The ground-state spin of Ni₁₁ as a gyroelongated pentagonal pyramid

All 11 sites are Ni²⁺ (s = 1). H = Σ J Sᵢ·Sⱼ over 25 bonds (model values, cm⁻¹):
J = 12 on 1–2, 1–5, 1–11, 2–3, 2–11, 3–4, 3–11, 4–5, 4–11, 5–11, 6–7, 6–10, 7–8, 8–9, 9–10
J = 10 on 1–6, 1–7, 2–7, 2–8, 3–8, 3–9, 4–9, 4–10, 5–6, 5–10
Without diagonalizing, which total spin from 0 to 11 has the least energy E(S)? M is the total Sᶻ.

Bounds are rounded outwards (lower ones down, upper ones up) unless marked “about”. Differences and the percentage come from the printed bounds.

Lieb–Mattis fails on the loop 1–2–7–1, with its 3 antiferromagnetic bonds. A best collinear state turns 2, 4, 5, 6, 8 down and frustrates 1–7, 1–11, 2–8, 3–9, 3–11, 4–5, 5–6, 9–10, for an energy −280 + 2×88 = −104 and |M| = 1.

S(A) sums the spins on the sites A, and a ⊗ b → c gives the sizes of two spins and of their sum. In a coupled state Sᵢ acts as gᵢS(A) (projection theorem), with g = 1 at first. Joining A to B adds the energy K times the product S(A)·S(B), where K = Σ J gᵢgⱼ over the bonds between them:
  Align S(2,4) to 2: g = 1/2.
  Align S(3,11) to 2: g = 1/2, inner bonds 12×1 = 12.
  Align S(5,7) to 2: g = 1/2.
  Align S(8,10) to 2: g = 1/2.
  S(5,7) with S₆, 2 ⊗ 1 → 2: product (6 − 6 − 2)/2 = −1, K = 10×(1/2) + 12×(1/2) = 11, energy −11; g scales by (6 − 1)/6 = 5/6 and 1/6.
  S₁ with S(5,6,7), 1 ⊗ 2 → 1: product (2 − 2 − 6)/2 = −3, K = 12×(5/12) + 10×(1/6) + 10×(5/12) = 65/6, energy −32.5; g scales by (2 − 3)/2 = −1/2 and 3/2.
  S(1,5,6,7) with S₉, 1 ⊗ 1 → 2: product (6 − 2 − 2)/2 = 1, K = 0, energy 0; g scales by 1/2 and 1/2.
  S(2,4) with S(3,11), 2 ⊗ 2 → 0: product (0 − 6 − 6)/2 = −6, K = 4×12×(1/2)×(1/2) = 12, energy −72.
  S(1,5,6,7,9) with S(8,10), 2 ⊗ 2 → 0: product (0 − 6 − 6)/2 = −6, K = 10×(5/16)×(1/2) + 12×(1/8)×(1/2) + 12×(5/16)×(1/2) + 2×12×(1/2)×(1/2) = 10.1875, energy −61.125.
So min E ≤ 12 − 11 − 32.5 − 72 − 61.125 = −164.625, with S = 0. A matrix-product state certifies E(0) ≤ −191.22. Any sector with a lower bound above that is out.

Split H − 55M into solvable pieces, whose minima add up to a lower bound. M′ is a piece's own M:
  S₁·S₂ − 1.5M′ is least at 1 ⊗ 1 → 1: −1 − 1.5×1 = −2.5; likewise S₁·S₅, S₂·S₃, S₃·S₄ and S₄·S₅
  4 S₆·S₇ − 8M′ is least at 1 ⊗ 1 → 1: 4×(−1) − 8×1 = −12; likewise S₆·S₁₀, S₇·S₈, S₈·S₉ and S₉·S₁₀
  1.5 S₆·S(7,10) − 3M′ is least at 1 ⊗ 2 → 1: 1.5×(−3) − 3×1 = −7.5; likewise S₇·S(6,8), S₈·S(7,9), S₉·S(8,10) and S₁₀·S(6,9)
  2.5 S(1,2,7)² − 10M′ is least at spin 1: 2.5×2 − 10×1 = −5; likewise S(1,5,6)², S(2,3,8)², S(3,4,9)² and S(4,5,10)²
  3 S(1,2,11)² − 11M′ is least at spin 1: 3×2 − 11×1 = −5; likewise S(1,5,11)², S(2,3,11)², S(3,4,11)² and S(4,5,11)²
  2.5 S(1,6,7)² − 10M′ is least at spin 1: 2.5×2 − 10×1 = −5; likewise S(2,7,8)², S(3,8,9)², S(4,9,10)² and S(5,6,10)²
Bonds in several pieces get their full J: 6 + 5 + 1 = 12 on 1–2; 2×5 = 10 on 1–6; 2×6 = 12 on 1–11; 5 + 4 + 2×1.5 = 12 on 6–7 (and bonds equivalent by symmetry). The pieces' fields total 2×11 + 3×10 + 2×1.5 = 55 on 1…5; 3×10 + 2×8 + 3×3 = 55 on 6…10; 5×11 = 55 on 11. Subtract the squares' s(s+1) terms, 240. The sum is −5×2.5 − 5×12 − 5×7.5 − 5×5 − 5×5 − 5×5 − 240 = −425, so at M = S, E(S) ≥ −425 + 55S. That reaches −191.22 at S ≈ 4.25, and excludes S ≥ 5.

A moment bound minimizes ⟨H⟩ requiring only ⟨O†O⟩ ≥ 0 for spin polynomials O of a given degree (at degree 3, scalars and vectors on connected sites), and that S² acts as S(S+1) in the moments used. Optimality adds two facts about a sector's lowest state: ⟨[H, Sᵢ·Sⱼ×Sₖ]⟩ = 0, and ⟨[O, [H, O]]⟩ ≥ 0 for O = Σ c Sᵢ·Sⱼ. Certified bounds on E(S) (costs are for S = 0), with a dash where one wasn't run:
S | multiplets | degree 1 (9 moments, <0.1 s) ≥ | degree 2 (189, 0.2 s) ≥ | + optimality (189, 0.3 s) ≥ | + degree 3 (1724, 6 s) ≥ | trial ≤
0 | 1585 | −273.12 | −202.07 | −200.37 | −195.37 | −191.22
1 | 4213 | −268.14 | −195.48 | −193.75 | −189.49 | −184.20
2 | 5500 | −255.59 | −181.41 | – | – | –
3 | 5313 | −236.01 | −159.96 | – | – | –
4 | 4125 | −209.39 | −131.18 | – | – | –
The spins not listed are already excluded.

Degree 1 removes none; degree 2 removes S = 2, 3 and 4; optimality removes none; degree 3 removes S = 1. E(0) is enclosed to 4.15 cm⁻¹ (2.2% of 191.22). So the ground state has S = 0, and not the collinear 1. The lowest level of another spin lies between −189.49 + 191.22 = 1.73 and −184.2 + 195.37 = 11.17 cm⁻¹ higher. In H − hM, no higher spin crosses before h = 1.73 cm⁻¹, about 1.9 T at g = 2 (0.9337 cm⁻¹ per tesla).

Uncertified, symmetrized ⟨Sᵢ·Sⱼ⟩ at S = 0 in the last relaxation (trial state in brackets), for one bond of each symmetry class: −0.90 (−0.92) on 1–2, −0.42 (−0.40) on 1–6, −0.51 (−0.46) on 1–11, −1.14 (−1.14) on 6–7.